# Aronszajn's intermediate Hamiltonians, which keep a few squares of a positive perturbation: one Be–C σ bond and two empty orbitals of the molecule [BeH][CH2][BeH]

The molecule CH₄Be₂ (SMILES [BeH][CH2][BeH], with its heavy atoms numbered from the left). Its heavy atoms lie in the xz plane. Bond lengths in Å: Be1–C 1.69. We keep 2 electrons in 4 localized RHF/6-31G* orbitals, and freeze the other 16. Filled in the mean field: 1 = σ(Be1–C). Empty: 2 = py(Be1), 3 = p(Be3), 4 = σ*(Be1–C). The exchange integrals (pq|pq) listed below are rounded up, to keep the repulsion positive.

H = Σ h_pq E_pq + ½ Σ (pq|rs) (E_pq E_rs − δ_qr E_ps), where E_pq = a†_p↑ a_q↑ + a†_p↓ a_q↓. It is defined by these rounded integrals, in units of 5 millihartree, with h_pq = h_qp and (pq|rs) = (qp|rs) = (rs|pq). Any others are zero.
h11 = −218, h22 = −95, h33 = −62, h44 = −63, h13 = −14, h14 = 13, h34 = 8
(11|11) = 114, (11|22) = 65, (11|33) = 53, (11|44) = 99, (22|22) = 74, (22|33) = 40, (22|44) = 67, (33|33) = 76, (33|44) = 49, (44|44) = 93
(12|12) = 4, (13|13) = 6, (14|14) = 21, (23|23) = 1, (24|24) = 8, (34|34) = 2
(11|13) = 14, (11|14) = −13, (11|34) = −6, (22|13) = 5, (22|14) = 9, (33|13) = −5, (33|14) = −4, (33|34) = 1, (44|13) = 12, (44|14) = −9, (44|34) = −6
(12|23) = 1, (12|24) = 5, (13|14) = −4, (13|34) = −2, (14|34) = 5, (23|24) = 1

Proved bounds are rounded outwards, and the gaps between them come from the printed numbers. Means, estimates and other approximate numbers below are rounded one at a time, so a list of them can miss its exact total in the last digit, and one that shows as zero may just be small.

Let E be the lowest energy of 2 electrons in a singlet. The plan is to write H = B + V, where B's spectrum is known and V is positive, and then to keep just enough of V. We use the whole space to decide what to keep. But the proof needs V's action on only a few states, so it also works when there are infinitely many, provided that B has only finitely many levels, and no continuum, below E. Write n1 = E_11, T12 = E_12 + E_21 and so on.

## A trial state

H is small enough to diagonalize numerically, so we use the ground state and its energy to choose a short trial state, allowing up to nine configurations and 30 determinants in all. For an upper bound, mix these configurations, where |00↑↓⟩ means a†_3↑ a†_4↓ acting on the vacuum, and so on:
φ1 = |2000⟩
φ2 = |0002⟩
φ3 = |00↑↓⟩ − |00↓↑⟩
φ4 = |0020⟩
The determinant |2000⟩ has the energy −2·218 + 114 = −322. By the Slater–Condon rules, the lower triangle of ⟨φi|H + 322|φj⟩ is
φ1: 0
φ2: 21, 289
φ3: −8, 4, 496
φ4: 6, 2, 18, 274
Take ψ = 100 φ1 − 7 φ2 + 2 φ3 − 2 φ4. Then ⟨ψ|H + 322|ψ⟩ = −17959 and ⟨ψ|ψ⟩ = 10061, so E ≤ −322 − 17959/10061 ≤ −323.78.

## Choosing the solvable part

Taking V to be the whole repulsion would leave a lowest energy of about −441, which is far too low. So put only the repulsion of the density's fluctuation into V. That is ½ Σ (pq|rs) δE_pq δE_rs, with each δE measured from its mean in φ1, and an exact Cholesky factorization shows that it is a sum of squares. What it leaves of H is
−228 − 62.5 n1 − 8.5 n2 + 1.5 n3 + 73 n4 + 6.5 T13 − 3.5 T14
Squaring a_p ± a_q and its adjoint bounds each ±T_pq by n_p + n_q, by 4 − n_p − n_q, and so by 2. Use the first if φ1 has fewer than two electrons in p and q, the second if it has more, and otherwise 2. Putting those squares into V too leaves
B = −248 − 62.5 n1 − 8.5 n2 + 1.5 n3 + 73 n4

From here on, measure energies from −322, so that the upper bound from ψ is −1.78. With the occupations written in a row, the lowest of B's 10 singlet levels are
−51 for 2000, 3 for 1100, 13 for 1010, 57 for 0200
Each square that we keep will have rank one, so adding it to B can lift only one level past a given energy. So a tight bound needs a square for each level of B below E. If no level lies between E and the energy of ψ, that is one square.

## Keeping one square

Since V = H − B is positive, the Cauchy–Schwarz inequality gives V ≥ V|ψ⟩⟨ψ|V/⟨ψ|V|ψ⟩. More generally, for several states u,
V ≥ Σ V|u_j⟩ (S⁻¹)_jk ⟨u_k|V, with S_jk = ⟨u_j|V|u_k⟩,
because the difference is (1 − R)† V (1 − R), for R = Σ |u_j⟩ (S⁻¹)_jk ⟨u_k|V. Call B plus the right-hand side H′. It acts on each u just as H does, so it is best to start with a good trial state.
For the normalized ψ, V has a mean of about 47.7, and Vψ has a length of about 52.0, with 89% of its weight on 2000 and 9.7% on 0002, leaving out any smaller parts.

The lowest levels of H′ are now about −2.00, 3.00 and 13.00. In its lowest state, the part of V that has been left out has a mean of about 0.54.

## The second square

Let w be the lowest state of H′, normalized, and V′ the part of V that is left out. Adding a state χ to the u raises the energy of w by ⟨χ|V′|w⟩²/⟨χ|V′|χ⟩, but the lowest level can't rise past the present second one. For each new square, we evaluate that formula for every configuration of up to six determinants that the u don't already span. The leading candidates are those in the top three, either by that formula or by their weight in w. Here are the leading candidates out of 10 configurations, with computed values.

|2000⟩: weight 0.990 in w, raises its energy by 0.01, new lowest level −2.00
|↑0↓0⟩ − |↓0↑0⟩: weight 0.000 in w, raises its energy by 0.02, new lowest level −2.00
|0200⟩: weight 0.003 in w, raises its energy by 0.51, new lowest level −1.86
|0020⟩: weight 0.001 in w, raises its energy by 0.01, new lowest level −2.00
|0002⟩: weight 0.005 in w, raises its energy by 0.01, new lowest level −2.00

Take χ1 = |0200⟩. For the normalized χ1, V has a mean of about 149.0, and Vχ1 has a length of about 149.5, with 99% of its weight on 0200, leaving out any smaller parts.

The lowest levels of H′ are now about −1.86, 3.00 and 13.01. In its lowest state, the part of V that has been left out has a mean of about 0.04.
The lowest level is now within about 12% of the upper bound, which is our rule for stopping.

## Proving the bound

Completing squares in two different orders shows that the number of levels of H′ below L is the number of levels of B below L, less the number of negative eigenvalues of the Weinstein–Aronszajn matrix
W_jk = S_jk + ⟨u_j|V (B − L)⁻¹ V|u_k⟩.
Take L = −1.86, which has one level of B below it. With the states as written, and not normalized, the lower triangle of W is about
ψ: 1467.85193
χ1: 879.426527, 526.885560
Gaussian elimination in exact arithmetic, on the unrounded matrix, gives pivots of about 1468 and −0.00070, of which one is negative. So H′ has no level below L, and E ≥ −322 − 1.86 = −323.86.

## Result

So −323.86 ≤ E ≤ −323.78 is proved for this Hamiltonian. The window is 0.08 wide (about 0.40 millihartree), against the 1.78 by which the upper bound lies below the mean-field determinant. Diagonalizing in floating point gives E ≈ −323.85, which isn't part of the proof.

# The same method for one C–N σ bond and one N–N σ bond of methylhydrazine with its N2–N3 bond stretched to 2.40 Å

Methylhydrazine (CH₆N₂, SMILES CNN, with its heavy atoms numbered from the left), with its N2–N3 bond stretched from 1.42 to 2.40 Å. Bond lengths in Å: C–N2 1.45. We keep 4 electrons in 4 localized RHF/cc-pVDZ orbitals, and freeze the other 22. Filled in the mean field: 1 = σ(N2–N3), 2 = σ(C–N2). Empty: 3 = σ*(N2–N3), 4 = σ*(C–N2). The exchange integrals (pq|pq) listed below are rounded up, to keep the repulsion positive.

H = Σ h_pq E_pq + ½ Σ (pq|rs) (E_pq E_rs − δ_qr E_ps), where E_pq = a†_p↑ a_q↑ + a†_p↓ a_q↓. It is defined by these rounded integrals, in millihartree, with h_pq = h_qp and (pq|rs) = (qp|rs) = (rs|pq). Any others are zero.
h11 = −1508, h22 = −2313, h33 = −1445, h44 = −1243, h12 = −24, h13 = −298, h14 = 22, h23 = −24, h24 = 191, h34 = 33
(11|11) = 451, (11|22) = 363, (11|33) = 469, (11|44) = 337, (22|22) = 763, (22|33) = 417, (22|44) = 668, (33|33) = 521, (33|44) = 390, (44|44) = 650
(12|12) = 22, (13|13) = 199, (14|14) = 12, (23|23) = 24, (24|24) = 166, (34|34) = 20
(11|12) = 18, (11|13) = −11, (11|14) = 5, (11|23) = 14, (11|24) = −69, (11|34) = −5, (22|12) = −10, (22|13) = 165, (22|14) = −20, (22|23) = −3, (22|24) = −62, (22|34) = 9, (33|12) = 13, (33|13) = 21, (33|14) = 6, (33|23) = 10, (33|24) = −99, (33|34) = 2, (44|12) = −13, (44|13) = 149, (44|14) = −19, (44|23) = −5, (44|24) = −20, (44|34) = 11
(12|13) = 1, (12|14) = −9, (12|23) = 21, (12|24) = −13, (12|34) = −16, (13|14) = −8, (13|23) = 2, (13|24) = −61, (13|34) = 13, (14|23) = −13, (14|24) = −11, (14|34) = 12, (23|24) = −5, (23|34) = −19, (24|34) = −7

Let E be the lowest energy of 4 electrons in a singlet.

## A trial state

H is small enough to diagonalize numerically, so we use the ground state and its energy to choose a short trial state, allowing up to nine configurations and 30 determinants in all. For an upper bound, mix these configurations, where |02↑↓⟩ means a†_2↑ a†_2↓ a†_3↑ a†_4↓ acting on the vacuum, and so on:
φ1 = |2200⟩
φ2 = |0220⟩
φ3 = |2002⟩
φ4 = |↑↑↓↓⟩ + |↑↓↑↓⟩ − 2|↑↓↓↑⟩ − 2|↓↑↑↓⟩ + |↓↑↓↑⟩ + |↓↓↑↑⟩
φ5 = |0022⟩
φ6 = |02↑↓⟩ − |02↓↑⟩
φ7 = |↑2↓0⟩ − |↓2↑0⟩
φ8 = |0↑2↓⟩ − |0↓2↑⟩
φ9 = |↑↓02⟩ − |↓↑02⟩
The determinant |2200⟩ has the energy −2·1508 − 2·2313 + 451 + 763 + 4·363 − 2·22 = −5020. By the Slater–Condon rules, the lower triangle of ⟨φi|H + 5020|φj⟩ is
φ1: 0
φ2: 199, 408
φ3: 166, 0, 1943
φ4: 366, 270, 270, 15870
φ5: 0, 166, 199, 366, 2335
φ6: −16, 116, 0, −138, 10, 1718
φ7: 0, 64, 0, 180, 0, 28, 772
φ8: 0, −100, 0, −150, −16, 16, −218, 2998
φ9: 22, 0, −42, 318, 4, 58, 14, −26, 3160
Take ψ = 200 φ1 − 82 φ2 − 17 φ3 − 3 φ4 + 7 φ5 + 6 φ6 + 5 φ7 − 2 φ8 − φ9. Then ⟨ψ|H + 5020|ψ⟩ = −4772086 and ⟨ψ|ψ⟩ = 47302, so E ≤ −5020 − 4772086/47302 ≤ −5120.8.

## Choosing the solvable part

Taking V to be the whole repulsion would leave a lowest energy of about −8248, which is far too low. So put only the repulsion of the density's fluctuation into V. That is ½ Σ (pq|rs) δE_pq δE_rs, with each δE measured from its mean in φ1, and an exact Cholesky factorization shows that it is a sum of squares. What it leaves of H is
−3880 − 222 n1 − 548.5 n2 − 55 n3 + 343 n4 − 7.5 T12 − 11.5 T13 − T14 − 2.5 T23 − 16 T24 + 41 T34
Squaring a_p ± a_q and its adjoint bounds each ±T_pq by n_p + n_q, by 4 − n_p − n_q, and so by 2. Use the first if φ1 has fewer than two electrons in p and q, the second if it has more, and otherwise 2. Putting those squares into V too leaves
B = −3972 − 214.5 n1 − 541 n2 − 96 n3 + 302 n4

From here on, measure energies from −5020, so that the upper bound from ψ is −100.8. With the occupations written in a row, the lowest of B's 20 singlet levels are
−463 for 2200, −344.5 for 1210, −226 for 0220, −18 for 2110, 53.5 for 1201, 100.5 for 1120
Each square that we keep will have rank one, so adding it to B can lift only one level past a given energy. So a tight bound needs a square for each level of B below E. If no level lies between E and the energy of ψ, that is three squares.

## Keeping one square

For the normalized ψ, V has a mean of about 313, and Vψ has a length of about 357, with 86% of its weight on 2200, 7.7% on 2002, 2.3% on 0022 and 1.9% on 0220, leaving out any smaller parts.

The lowest levels of H′ are now about −344.6, −239.9 and −102.4. In its lowest state, the part of V that has been left out has a mean of about 729.8.

## The second square

Here are the leading candidates out of 20 configurations, with computed values.

|2200⟩: weight 0.001 in w, raises its energy by 1.3, new lowest level −344.4
|2↑0↓⟩ − |2↓0↑⟩: weight 0.000 in w, raises its energy by 15.7, new lowest level −337.1
|↑2↓0⟩ − |↓2↑0⟩: weight 0.999 in w, raises its energy by 729.6, new lowest level −240.5
|↑0↓2⟩ − |↓0↑2⟩: weight 0.000 in w, raises its energy by 28.2, new lowest level −327.2
|0220⟩: weight 0.000 in w, raises its energy by 2.0, new lowest level −344.3

Take χ1 = |↑2↓0⟩ − |↓2↑0⟩. For the normalized χ1, V has a mean of about 731, and Vχ1 has a length of about 769, with 90% of its weight on 1210, 4.7% on 1012, 2.0% on 0121 and 1.9% on 2101, leaving out any smaller parts.

The lowest levels of H′ are now about −240.5, −102.4 and −17.9. In its lowest state, the part of V that has been left out has a mean of about 724.7.

## The third square

|2200⟩: weight 0.153 in w, raises its energy by 676.4, new lowest level −102.4
|2002⟩: weight 0.000 in w, raises its energy by 1.1, new lowest level −239.8
|0220⟩: weight 0.842 in w, raises its energy by 724.3, new lowest level −102.4
|0022⟩: weight 0.000 in w, raises its energy by 33.3, new lowest level −219.5

Take χ2 = |0220⟩. For the normalized χ2, V has a mean of about 634, and Vχ2 has a length of about 705, with 81% of its weight on 0220, 8.0% on 2200, 5.5% on 0022 and 2.4% on 1111, leaving out any smaller parts.

The lowest levels of H′ are now about −102.4, −17.9 and 50.0. In its lowest state, the part of V that has been left out has a mean of about 2.8.
The lowest level is now within about 12% of the upper bound, which is our rule for stopping.

## Proving the bound

Take L = −102.5, which has three levels of B below it. With the states as written, and not normalized, the lower triangle of W is about
ψ: −6170
χ1: 1927, −2828
χ2: 1846, −423, −2665
Gaussian elimination in exact arithmetic, on the unrounded matrix, gives pivots of about −6170, −2227 and −2102, of which three are negative. So H′ has no level below L, and E ≥ −5020 − 102.5 = −5122.5.

## Result

So −5122.5 ≤ E ≤ −5120.8 is proved for this Hamiltonian. The window is 1.7 millihartree wide, against the 100.8 by which the upper bound lies below the mean-field determinant. Diagonalizing in floating point gives E ≈ −5121.6, which isn't part of the proof.

# The same method for one C–N σ bond and one N–N σ bond of methylhydrazine with its N2–N3 bond stretched to 3.55 Å

Methylhydrazine (CH₆N₂, SMILES CNN, with its heavy atoms numbered from the left), with its N2–N3 bond stretched from 1.42 to 3.55 Å. Bond lengths in Å: C–N2 1.45. We keep 4 electrons in 4 localized RHF/cc-pVDZ orbitals, and freeze the other 22. Filled in the mean field: 1 = σ(N2–N3), 2 = σ(C–N2). Empty: 3 = σ*(N2–N3), 4 = σ*(C–N2). The exchange integrals (pq|pq) listed below are rounded up, to keep the repulsion positive.

H = Σ h_pq E_pq + ½ Σ (pq|rs) (E_pq E_rs − δ_qr E_ps), where E_pq = a†_p↑ a_q↑ + a†_p↓ a_q↓. It is defined by these rounded integrals, in units of 10 millihartree, with h_pq = h_qp and (pq|rs) = (qp|rs) = (rs|pq). Any others are zero.
h11 = −124, h22 = −224, h33 = −132, h44 = −118, h13 = −36, h14 = 1, h23 = −1, h24 = 17, h34 = 1
(11|11) = 38, (11|22) = 32, (11|33) = 40, (11|44) = 30, (22|22) = 76, (22|33) = 38, (22|44) = 67, (33|33) = 44, (33|44) = 36, (44|44) = 65
(12|12) = 3, (13|13) = 24, (14|14) = 2, (23|23) = 3, (24|24) = 17, (34|34) = 2
(11|13) = −2, (11|24) = −6, (22|13) = 20, (22|14) = −1, (22|24) = −6, (33|13) = 3, (33|24) = −9, (44|12) = −1, (44|13) = 18, (44|14) = −1, (44|24) = −2, (44|34) = 1
(12|14) = −1, (12|23) = 2, (12|34) = −2, (13|24) = −7, (13|34) = 1, (14|23) = −1, (14|34) = 1, (23|34) = −2

Let E be the lowest energy of 4 electrons in a singlet.

## A trial state

H is small enough to diagonalize numerically, so we use the ground state and its energy to choose a short trial state, allowing up to nine configurations and 30 determinants in all. For an upper bound, mix these configurations, where |↑2↓0⟩ means a†_1↑ a†_2↑ a†_2↓ a†_3↓ acting on the vacuum, and so on:
φ1 = |2200⟩
φ2 = |0220⟩
φ3 = |2002⟩
φ4 = |0022⟩
φ5 = |↑2↓0⟩ − |↓2↑0⟩
φ6 = |↑↓↑↓⟩ − |↑↓↓↑⟩ − |↓↑↑↓⟩ + |↓↑↓↑⟩
φ7 = |0↑2↓⟩ − |0↓2↑⟩
φ8 = |↑20↓⟩ − |↓20↑⟩
φ9 = |2↑0↓⟩ − |2↓0↑⟩
The determinant |2200⟩ has the energy −2·124 − 2·224 + 38 + 76 + 4·32 − 2·3 = −460. By the Slater–Condon rules, the lower triangle of ⟨φi|H + 460|φj⟩ is
φ1: 0
φ2: 24, 14
φ3: 17, 0, 195
φ4: 0, 17, 24, 209
φ5: 0, 10, 0, 0, 60
φ6: 16, 6, 6, 16, 8, 348
φ7: 0, −10, 0, −2, −26, −10, 250
φ8: −2, 2, 0, 0, 2, 2, 0, 112
φ9: 0, 0, 8, 0, −24, 6, 48, 2, 222
Take ψ = 200 φ1 − 152 φ2 − 17 φ3 + 13 φ4 + 15 φ5 − 6 φ6 − 4 φ7 + 4 φ8 + 3 φ9. Then ⟨ψ|H + 460|ψ⟩ = −1298506 and ⟨ψ|ψ⟩ = 64238, so E ≤ −460 − 1298506/64238 ≤ −480.21.

## Choosing the solvable part

Taking V to be the whole repulsion would leave a lowest energy of about −782, which is far too low. So put only the repulsion of the density's fluctuation into V. That is ½ Σ (pq|rs) δE_pq δE_rs, with each δE measured from its mean in φ1, and an exact Cholesky factorization shows that it is a sum of squares. What it leaves of H is
−356 − 17.5 n1 − 57.5 n2 − 12.5 n3 + 33 n4 − 2 T13 − T14 − T23 − 1.5 T24 + 0.5 T34
Squaring a_p ± a_q and its adjoint bounds each ±T_pq by n_p + n_q, by 4 − n_p − n_q, and so by 2. Use the first if φ1 has fewer than two electrons in p and q, the second if it has more, and otherwise 2. Putting those squares into V too leaves
B = −367 − 17.5 n1 − 57.5 n2 − 13 n3 + 32.5 n4

From here on, measure energies from −460, so that the upper bound from ψ is −20.21. With the occupations written in a row, the lowest of B's 20 singlet levels are
−57 for 2200, −52.5 for 1210, −48 for 0220, −12.5 for 2110, −8 for 1120, −7 for 1201
Each square that we keep will have rank one, so adding it to B can lift only one level past a given energy. So a tight bound needs a square for each level of B below E. If no level lies between E and the energy of ψ, that is three squares.

## Keeping one square

For the normalized ψ, V has a mean of about 31.9, and Vψ has a length of about 36.2, with 64% of its weight on 2200, 21% on 0220, 7.3% on 2002 and 5.1% on 0022, leaving out any smaller parts.

The lowest levels of H′ are now about −52.57, −50.68 and −20.41. In its lowest state, the part of V that has been left out has a mean of about 80.95.

## The second square

Here are the leading candidates out of 20 configurations, with computed values.

|2200⟩: weight 0.031 in w, raises its energy by 4.41, new lowest level −52.47
|↑2↓0⟩ − |↓2↑0⟩: weight 0.959 in w, raises its energy by 78.12, new lowest level −50.80
|↑0↓2⟩ − |↓0↑2⟩: weight 0.000 in w, raises its energy by 2.87, new lowest level −51.01
|0220⟩: weight 0.010 in w, raises its energy by 0.28, new lowest level −52.57

Take χ1 = |↑2↓0⟩ − |↓2↑0⟩. For the normalized χ1, V has a mean of about 82.5, and Vχ1 has a length of about 86.5, with 91% of its weight on 1210, 3.9% on 1012, 2.3% on 0121 and 1.9% on 2101, leaving out any smaller parts.

The lowest levels of H′ are now about −50.80, −20.41 and −12.33. In its lowest state, the part of V that has been left out has a mean of about 82.02.

## The third square

|2200⟩: weight 0.371 in w, raises its energy by 81.11, new lowest level −20.41
|2002⟩: weight 0.000 in w, raises its energy by 1.10, new lowest level −50.07
2|↑↑↓↓⟩ − |↑↓↑↓⟩ − |↑↓↓↑⟩ − |↓↑↑↓⟩ − |↓↑↓↑⟩ + 2|↓↓↑↑⟩: weight 0.000 in w, raises its energy by 2.91, new lowest level −49.44
|0220⟩: weight 0.624 in w, raises its energy by 81.82, new lowest level −20.41

Take χ2 = |0220⟩. For the normalized χ2, V has a mean of about 62.0, and Vχ2 has a length of about 70.6, with 77% of its weight on 0220, 12% on 2200, 5.8% on 0022 and 3.1% on 1111, leaving out any smaller parts.

The lowest levels of H′ are now about −20.41, −12.34 and −8.02. In its lowest state, the part of V that has been left out has a mean of about 1.19.
The lowest level is now within about 12% of the upper bound, which is our rule for stopping.

## Proving the bound

Take L = −20.41, which has three levels of B below it. With the states as written, and not normalized, the lower triangle of W is about
ψ: −41.9
χ1: 77.9, −247
χ2: 28.7, −35.2, −88.7
Gaussian elimination in exact arithmetic, on the unrounded matrix, gives pivots of about −42, −102 and −66, of which three are negative. So H′ has no level below L, and E ≥ −460 − 20.41 = −480.41.

## Result

So −480.41 ≤ E ≤ −480.21 is proved for this Hamiltonian. The window is 0.20 wide (about 2.0 millihartree), against the 20.21 by which the upper bound lies below the mean-field determinant. Diagonalizing in floating point gives E ≈ −480.26, which isn't part of the proof.